The anatomy of a DQG certificate for thionylimide (HNSO), (6e, 5o)

The model geometry is planar Cs, with these bond lengths in Å: N–S 1.52; S–O 1.47; N–H 1.03. Angles: O–S–N 120°, H–N–S 115°. Dihedral: H–N–S–O 0°. H is the Coulomb Hamiltonian of 6 electrons in the 5 natural orbitals of a ¹A′ CASSCF/cc-pVDZ solution, with 13 inner orbitals (12 a′, 1 a″) kept full. This finite model is defined by its integrals in double precision, and its lower bounds say nothing about the continuum.

Orbitals (Cs labels; main atomic weights):
1 (a″): π(S–O); O 2p 51%, S 3p 44%
2 (a′): σ(N–H); N 2p 53%, H 1s 36%
3 (a″): mixed π; N 2p 57%, O 2p 28%
4 (a″): π*(N–S, S–O); S 3p 43%, N 2p 37%
5 (a′): σ*(N–H); H 1s 57%, N 2p 27%

The determinant Φ with occupations |22200⟩ lies at −527.3337 hartree. E is H's lowest singlet eigenvalue, in millihartree (mEh) from there, and −E will be called the correlation energy. Which spin and symmetry blocks of the D, Q and G conditions carry the lower bound, and which squares hold its slack?

Energy bounds are rounded outwards (lower ones down, upper ones up). The gaps and percentages that follow come from the printed numbers, except the channels' shares in Φ and Ψ, which are rounded to add up to 100%.

⟨H⟩ is linear in the one- and two-electron density matrices (the moments), so its minimum under conditions that every state obeys is a lower bound, here certified in interval arithmetic. The minimizing moments are called the optimum. With annihilators a, occupations n = a†a and their total N, ⟨B†B⟩ ≥ 0 for any linear combination B of monomials aa (D), a†a† (Q) or a†a (G). For aaa (T1) or a†aa (T2), the three-electron terms cancel in ⟨B†B + BB†⟩ ≥ 0. T2′ is ⟨B†B + CC†⟩ ≥ 0, where C is of type a†aa and B adds single annihilators to it. The moments are spin-invariant, and obey the sum rules ⟨X(N − 6)⟩ = ⟨XS_z⟩ = 0 for X = 1 or a†a. So the 6 electrons form 6 singlet and 9 triplet pairs, and the 4 holes 3 and 3. The singlet operators are P(p,q) = (a_p↑a_q↓ + a_q↑a_p↓)/√2, P(p,p) = a_p↑a_p↓ and C(p,q) = (a†_p↑a_q↑ + a†_p↓a_q↓)/√2, and the triplets are represented by R(p,q) = a_p↑a_q↑ and M(p,q) = a†_p↑a_q↓. Each condition thus splits into a singlet and a triplet channel, which are matrices with a row for each operator.

Full CI (28 ¹A′ functions) gives a state Ψ with the leading weights |22200⟩ 0.937, |22020⟩ 0.047, |20202⟩ 0.0077, |21111⟩ 0.0041, |02220⟩ 0.0034, |20022⟩ 0.00055 and occupations 1.993, 1.979, 1.900, 0.107, 0.021. Ψ proves E ≤ −63.6818 and is numerically exact, so a lower bound's gap to that is its own slack. DQG gives E ≥ −65.669 in 0.04 s, a gap of 1.9872 mEh, or 3.1% of the correlation energy.

The multipliers found write H − L = Σ w B†B, with L the bound and w ≥ 0 in mEh, up to the sum rules and the spin average. So in Φ the squares add up to −L = 65.669 mEh. These are the largest, with the leading terms of each normalized B (all such details are uncertified).
block | terms of B that annihilate Φ | its other terms | w | ⟨B†B⟩ in Φ | product
G singlet A′ | 0.59 C(3,4) − 0.40 C(5,5) + 0.33 C(2,5) + … | −0.37 C(2,2) + 0.20 C(1,1) + 0.16 C(3,3) + 0.15 C(4,3) + 0.07 C(5,2) + … | 893 | 0.028 | 25.0
G singlet A′ | 0.87 C(2,5) + 0.27 C(5,5) − 0.19 C(4,4) + … | 0.27 C(2,2) − 0.18 C(3,3) − 0.08 C(1,1) + 0.08 C(5,2) + 0.05 C(4,3) | 1219 | 0.0095 | 11.6
G triplet A′ | 0.53 M(2,5) + 0.48 M(1,1) + 0.47 M(3,4) + … | −0.12 M(4,3) − 0.06 M(5,2) + … | 418 | 0.018 | 7.52
Q singlet A′ | 0.82 P†(1,1) − 0.47 P†(1,3) − 0.23 P†(1,4) + … | 0.09 P†(4,4) | 965 | 0.0078 | 7.53
That is 79% of the sum.

In Ψ they add up to the gap, and the bound would be exact if every B annihilated Ψ. These are the largest there.
block | terms of B that annihilate Φ | its other terms | w | ⟨B†B⟩ in Ψ | product
G singlet A″ | 0.68 C(4,5) − 0.41 C(2,4) − 0.35 C(2,3) + … | −0.01 C(4,2) | 165 | 0.0033 | 0.545
G triplet A′ | 0.78 M(2,5) − 0.34 M(1,1) + 0.33 M(2,2) + … | −0.07 M(5,2) | 859 | 0.00032 | 0.275
G singlet A′ | 0.59 C(3,4) − 0.40 C(5,5) + 0.33 C(2,5) + … | −0.37 C(2,2) + 0.20 C(1,1) + 0.16 C(3,3) + 0.15 C(4,3) + 0.07 C(5,2) + … | 893 | 0.00030 | 0.268
G singlet A″ | 0.59 C(2,4) + 0.57 C(3,5) + 0.37 C(4,5) + … | 0.02 C(4,2) + … | 152 | 0.0016 | 0.243
That is 67% of the sum.

Each channel's share of those two sums, over all its squares before rounding, and the bound without it:
channel | rows | in Φ | in Ψ | E ≥ without it | factor on the gap
D singlet | 15 | 3% | 3% | −66.56 | ×1.45
D triplet | 10 | < 1% | < 1% | −65.669 | ×1.00
Q singlet | 15 | 17% | 7% | −77.23 | ×6.82
Q triplet | 10 | < 1% | 3% | −65.99 | ×1.16
G singlet | 25 | 58% | 66% | −138.0 | ×37.4
G triplet | 25 | 22% | 21% | −67.85 | ×2.10

Without the G singlet, the optimum violates G, for example on orbitals 2 [σ(N–H)], 3 [mixed π], 4 [π*(N–S, S–O)] and 5 [σ*(N–H)]. Take B₁ = a†₄↑a₃↑, B₂ = a†₃↓a₄↓ and B₃ = a†₂↑a₅↑.
rounded mean of | Ψ | optimum
B₁†B₁ = n₃↑(1−n₄↑) = n₃↑ − n₃↑n₄↑ | 0.946 | 0.939
B₂†B₂ = (1−n₃↓)n₄↓ = n₄↓ − n₃↓n₄↓ | 0.050 | 0.058
B₃†B₃ = (1−n₂↑)n₅↑ = n₅↑ − n₂↑n₅↑ | 0.010 | 0.045
B₁†B₂ = a†₃↑a₄↑a†₃↓a₄↓ = a†₃↑a†₃↓a₄↓a₄↑ | −0.212 | −0.233
B₁†B₃ = a†₃↑a₄↑a†₂↑a₅↑ = −a†₂↑a†₃↑a₅↑a₄↑ | −0.020 | −0.203
B₂†B₃ = a†₄↓a₃↓a†₂↑a₅↑ = −a†₂↑a†₄↓a₅↑a₃↓ | 0.006 | −0.003
For B = B₁ + 2B₂ + 2B₃, the last column gives ⟨B†B⟩ = 0.939 + 4×0.058 + 4×0.045 − 4×0.233 − 4×0.203 − 8×0.003 = −0.417, against 0.306 in Ψ.

Without the Q singlet, the optimum violates Q, for example on orbitals 1 [π(S–O)], 3 [mixed π] and 4 [π*(N–S, S–O)]. Take B₁ = a†₄↑a†₄↓, B₂ = a†₃↑a†₃↓ and B₃ = a†₁↑a†₁↓.
rounded mean of | Ψ | optimum
B₁†B₁ = (1−n₄↑)(1−n₄↓) = 1 − n₄↑ − n₄↓ + n₄↑n₄↓ | 0.944 | 0.913
B₂†B₂ = (1−n₃↑)(1−n₃↓) = 1 − n₃↑ − n₃↓ + n₃↑n₃↓ | 0.048 | 0.056
B₃†B₃ = (1−n₁↑)(1−n₁↓) = 1 − n₁↑ − n₁↓ + n₁↑n₁↓ | 0.003 | 0.009
B₁†B₂ = a₄↓a₄↑a†₃↑a†₃↓ = a†₃↑a†₃↓a₄↓a₄↑ | −0.212 | −0.239
B₁†B₃ = a₄↓a₄↑a†₁↑a†₁↓ = a†₁↑a†₁↓a₄↓a₄↑ | −0.057 | −0.115
B₂†B₃ = a₃↓a₃↑a†₁↑a†₁↓ = a†₁↑a†₁↓a₃↓a₃↑ | 0.013 | −0.023
For B = B₁ + 2B₂ + 2B₃, the last column gives ⟨B†B⟩ = 0.913 + 4×0.056 + 4×0.009 − 4×0.239 − 4×0.115 − 8×0.023 = −0.427, against 0.176 in Ψ.

Without the G triplet, the optimum violates G, for example on orbitals 2 [σ(N–H)], 3 [mixed π], 4 [π*(N–S, S–O)] and 5 [σ*(N–H)]. Take B₁ = a†₅↑a₂↓, B₂ = a†₄↑a₃↓ and B₃ = a†₂↑a₅↓.
rounded mean of | Ψ | optimum
B₁†B₁ = n₂↓(1−n₅↑) = n₂↓ − n₂↓n₅↑ | 0.9876 | 0.9857
B₂†B₂ = n₃↓(1−n₄↑) = n₃↓ − n₃↓n₄↑ | 0.9448 | 0.9446
B₃†B₃ = (1−n₂↑)n₅↓ = n₅↓ − n₂↑n₅↓ | 0.0086 | 0.0105
B₁†B₂ = a†₂↓a₅↑a†₄↑a₃↓ = −a†₂↓a†₄↑a₅↑a₃↓ | 0.0051 | 0.0057
B₁†B₃ = a†₂↓a₅↑a†₂↑a₅↓ = −a†₂↑a†₂↓a₅↓a₅↑ | 0.0904 | 0.1032
B₂†B₃ = a†₃↓a₄↑a†₂↑a₅↓ = −a†₂↑a†₃↓a₅↓a₄↑ | 0.0166 | 0.0490
For B = 2B₁ + B₂ − 15B₃, the last column gives ⟨B†B⟩ = 4×0.9857 + 0.9446 + 225×0.0105 + 4×0.0057 − 60×0.1032 − 30×0.0490 = −0.3893, against 0.9286 in Ψ.

Without the D singlet, the optimum violates D, for example on orbitals 3 [mixed π], 4 [π*(N–S, S–O)] and 5 [σ*(N–H)]. Take B₁ = a₃↓a₃↑, B₂ = a₄↓a₄↑ and B₃ = a₅↓a₅↑.
rounded mean of | Ψ | optimum
B₁†B₁ = n₃↑n₃↓ | 0.948 | 0.948
B₂†B₂ = n₄↑n₄↓ | 0.051 | 0.053
B₃†B₃ = n₅↑n₅↓ | 0.008 | 0.009
B₁†B₂ = a†₃↑a†₃↓a₄↓a₄↑ | −0.212 | −0.215
B₁†B₃ = a†₃↑a†₃↓a₅↓a₅↑ | −0.005 | −0.030
B₂†B₃ = a†₄↑a†₄↓a₅↓a₅↑ | 0.002 | −0.009
For B = B₁ + 3B₂ + 3B₃, the last column gives ⟨B†B⟩ = 0.948 + 9×0.053 + 9×0.009 − 6×0.215 − 6×0.030 − 18×0.009 = −0.126, against 0.213 in Ψ.

Without the Q triplet, the optimum violates Q, for example on orbitals 2 [σ(N–H)], 3 [mixed π], 4 [π*(N–S, S–O)] and 5 [σ*(N–H)]. Take B₁ = a†₃↑a†₄↑ and B₂ = a†₂↑a†₅↑.
rounded mean of | Ψ | optimum
B₁†B₁ = (1−n₃↑)(1−n₄↑) = 1 − n₃↑ − n₄↑ + n₃↑n₄↑ | 0.0003 | 0.0002
B₂†B₂ = (1−n₂↑)(1−n₅↑) = 1 − n₂↑ − n₅↑ + n₂↑n₅↑ | 0.0004 | −0.0002
B₁†B₂ = a₄↑a₃↑a†₂↑a†₅↑ = a†₂↑a†₅↑a₄↑a₃↑ | −0.0002 | −0.0010
The last column's −0.0002 for B₂ is already impossible, and the cross term makes it worse. For B = B₁ + B₂, ⟨B†B⟩ = 0.0002 − 0.0002 − 2×0.0010 = −0.0020, against 0.0003 in Ψ.

Dropping a single symmetry block of G gives these lower bounds, and factors on the gap.
symmetry | rows | singlet | triplet
A′ | 13 | −138.0 (×37.4) | −67.85 (×2.10)
A″ | 12 | −67.19 (×1.77) | −65.670 (×1.00)

Adding three-index channels to DQG, one at a time:
added | rows | E ≥ | gap closed | seconds
T1 doublet | 40 | −64.146 | 77% | 0.05
T1 quartet | 10 | −65.669 | 0% | 0.04
T2′ doublet | 130 | −63.7370 | 97% | 0.1
T2′ quartet | 50 | −63.912 | 88% | 0.05
all four | 230 | −63.7364 | 97% | 0.2